Three qubits on a triangle with XX coupling, and two modes with transverse coupling

With Pauli matrices X, Y, Z and untruncated oscillators a and b, in units of a's quantum,
H = Z₁ + Z₂ + Z₃ + 0.25(X₁X₂ + X₁X₃ + X₂X₃) + a†a + b†b + 0.6(X₁ + X₂ + X₃)(a + a†) + (0.3(X₁ + X₃) − 0.6X₂)(b + b†).
Bound the ground energy E from below, by sums of squares and by constraints on the ground state's moments.

Bounds are rounded outwards (lower ones down, upper ones up). Gaps and percentages come from the printed numbers, unless stated otherwise.

H is real and commutes with Z₁Z₂Z₃(−1)^(a†a + b†b) and the relabelling (3 → 1, 1 → 3). A Ritz state with up to 16 quanta gives E ≤ −3.72878, which is S ≈ 0.687 below the uncoupled level at −3.0413. Dropping the squares A†A with A = 0.6(X₁ + X₂ + X₃) + a and A†A with A = 0.3(X₁ + X₃) − 0.6X₂ + b leaves −1.62 + Z₁ + Z₂ + Z₃ − 0.11(X₁X₂ + X₂X₃) − 0.65X₁X₃, so E ≥ −4.7322, a gap of 1.5 S.

Any other squares A†A may be dropped too, if what remains acts on the qubits alone. Letting A combine a, a†, b, b† and qubit operators of the same symmetry gives −3.8241, closing 91% of that gap. Further terms in A, the best pair first, with the runners-up in brackets:
X₁X₃a and X₁X₃a†: −3.7787, 95% closed (in their place, the pair with X₁Z₂X₃a would reach about −3.7937 and that with Z₂b −3.7950).
Z₂b and Z₂b†: −3.7509, 98% closed (in their place, the pair with Z₂a would reach about −3.7547 and that with X₁Z₂X₃b −3.7560).
Y₁Z₂Y₃a and Y₁Z₂Y₃a†: −3.7461, 98% closed (in their place, the pair with X₁X₃b would reach about −3.7468 and that with X₁Z₂X₃a −3.7471).
X₁X₃b and X₁X₃b†: −3.7411, 99% closed (in their place, the pair with Z₁Z₃b would reach about −3.7436 and that with Z₁Z₂Z₃a −3.7441).

Pruned and rounded, such a certificate is H = R + Σ Qᵢⱼvᵢ†vⱼ, with Q positive semidefinite and given by its lower triangle:
v = (X₁ + X₃, i(Y₁ + Y₃), X₂, iY₂, X₁Z₃ + Z₁X₃, Z₁X₂Z₃, a, a†, b, b†),
Q = [0.511; −0.292, 0.202; 0.136, −0.047, 0.855; −0.031, 0, −0.5, 0.358; 0.03, −0.039, −0.009, 0.008, 0.018; −0.017, 0.023, 0.002, 0, −0.01, 0.007; 0.427, −0.145, 0.421, −0.138, −0.042, 0.028, 0.803; 0.173, −0.145, 0.179, −0.138, 0.042, −0.028, 0, 0.197; 0.215, −0.075, −0.445, 0.143, −0.022, 0.011, 0.001, 0, 0.905; 0.085, −0.075, −0.155, 0.143, 0.022, −0.011, 0, −0.001, 0, 0.095].
Expanding reproduces H's terms with oscillators, for example:
X₁a: 0.427 + 0.173 = 0.6
X₂a: 0.421 + 0.179 = 0.6
X₁b: 0.215 + 0.085 = 0.3
X₂b: −0.445 − 0.155 = −0.6
a†a: 0.803 + 0.197 = 1
b†b: 0.905 + 0.095 = 1
iY₁a: 0.145 − 0.145 = 0
iY₂a: 0.138 − 0.138 = 0
iY₁b: 0.075 − 0.075 = 0
iY₂b: −0.143 + 0.143 = 0
What remains is R = −2.974 + 0.356(Z₁ + Z₃) − 0.022(X₁X₂ + X₂X₃) − 0.616X₁X₃ − 0.44Y₁Y₃ − 0.16Z₁Z₃ − 0.028(X₁X₂Z₃ + Z₁X₂X₃), whose lowest eigenvalue gives E ≥ −3.874. This short version closes 86% of the first gap.

Allowing every A that is linear in the oscillators is the same as minimizing ⟨H⟩ over moments of degree 2 with all ⟨A†A⟩ ≥ 0, and gives −3.7343. An eigenstate also has ⟨[H, O]⟩ = 0, which that optimum violates. Of the most violated cases, these four gain most, with shares from unrounded bounds:
[H, X₁X₂b²] = 1.2X₁b − 0.6X₂b − 0.6X₁X₂X₃b − 2X₁X₂b² + 2i(X₁Y₂b² + Y₁X₂b²) has the mean 0.052. Imposed alone, it closes 6.1% of what is left.
[H, X₂b] = 0.6 − 0.3(X₁X₂ + X₂X₃) − X₂b + 2iY₂b has the mean −0.024. Imposed alone, it closes 5.1% of what is left.
[H, Z₁X₂b] = 0.6Z₁ − 0.3iY₁X₂ − 0.3Z₁X₂X₃ − 0.5iY₁b − Z₁X₂b + 2iZ₁Y₂b − 0.5iY₁X₂X₃b − 1.2i(Y₁X₂ab + Y₁X₂a†b) − 0.6i(Y₁X₂b² + Y₁X₂b†b) has the mean 0.017. Imposed alone, it closes 2.5% of what is left.
[H, X₁b] = −0.3 + 0.6X₁X₂ − 0.3X₁X₃ − X₁b + 2iY₁b has the mean 0.010. Imposed alone, it closes 1.6% of what is left.
A ground state has ⟨O†[H, O]⟩ ≥ 0 as well, since O cannot lower its energy. The cases that limit the fourth moments are
O = a²: ⟨1.2(X₁a†²a + X₂a†²a + X₃a†²a) + 2a†²a²⟩ ≤ 0.
O = ab: ⟨0.3(X₁a†b†a + X₃a†b†a) − 0.6(X₂a†b†a − X₁a†b†b − X₂a†b†b − X₃a†b†b) + 2a†b†ab⟩ ≤ 0.
O = b²: ⟨0.6(X₁b†²b + X₃b†²b) − 1.2X₂b†²b + 2b†²b²⟩ ≤ 0.

In the table O runs over the products whose commutator fits the degree, and ⟨Oᵢ†[H, Oⱼ]⟩ is a positive matrix. A row keeps the bound from a subset of its constraints if that came out higher.
constraints | moments | lower bound | gap/S | time
degree 2: squares | 161 | −3.7343 | 0.0080 | 70 ms
and [H, O] | 161 | −3.7309 | 0.0031 | 80 ms
and O†[H, O] | 161 | −3.7309* | 0.0031 | 0.5 s
degree 4: squares alone | 723 | −3.7343 | 0.0080 | 2 s
and O†[H, O] for O = a², ab, b² | 723 | −3.72923 | 6.6e-4 | 2 s
and [H, O] | 723 | −3.72896 | 2.6e-4 | 3 s
and O†[H, O] | 723 | −3.72896* | 2.6e-4 | 40 s
*Proved, but the solver was too inaccurate to tell whether these constraints give more.
Squares of degree 4 alone gain nothing, as their quartic terms cannot cancel. The solver's residuals are bounded with the ground state's ‖aᵏψ‖ ≤ 1.8ᵏ and ‖bᵏψ‖ ≤ 1.2ᵏ, which follow from taking those powers for O. Maximizing ⟨H⟩ under the last row's constraints gives E ≤ −3.705 with no trial state.

With ⟨H⟩ held below the Ritz bound, the sixth row encloses these moments of the equal mixture of ground states:
moment | first row's optimum (uncertified) | proved
⟨Z₁⟩ | −0.776 | [−0.777, −0.775]
⟨Z₂⟩ | −0.768 | [−0.7765, −0.7755]
⟨X₁X₂⟩ | 0.126 | [0.129, 0.133]
⟨X₁X₃⟩ | 0.337 | [0.337, 0.341]
⟨X₁a⟩ | −0.584 | [−0.591, −0.586]
⟨X₂a⟩ | −0.475 | [−0.473, −0.469]
⟨X₁b⟩ | −0.174 | [−0.169, −0.166]
⟨X₂b⟩ | 0.240 | [0.217, 0.219]
⟨a²⟩ | 0.986 | [0.986, 0.993]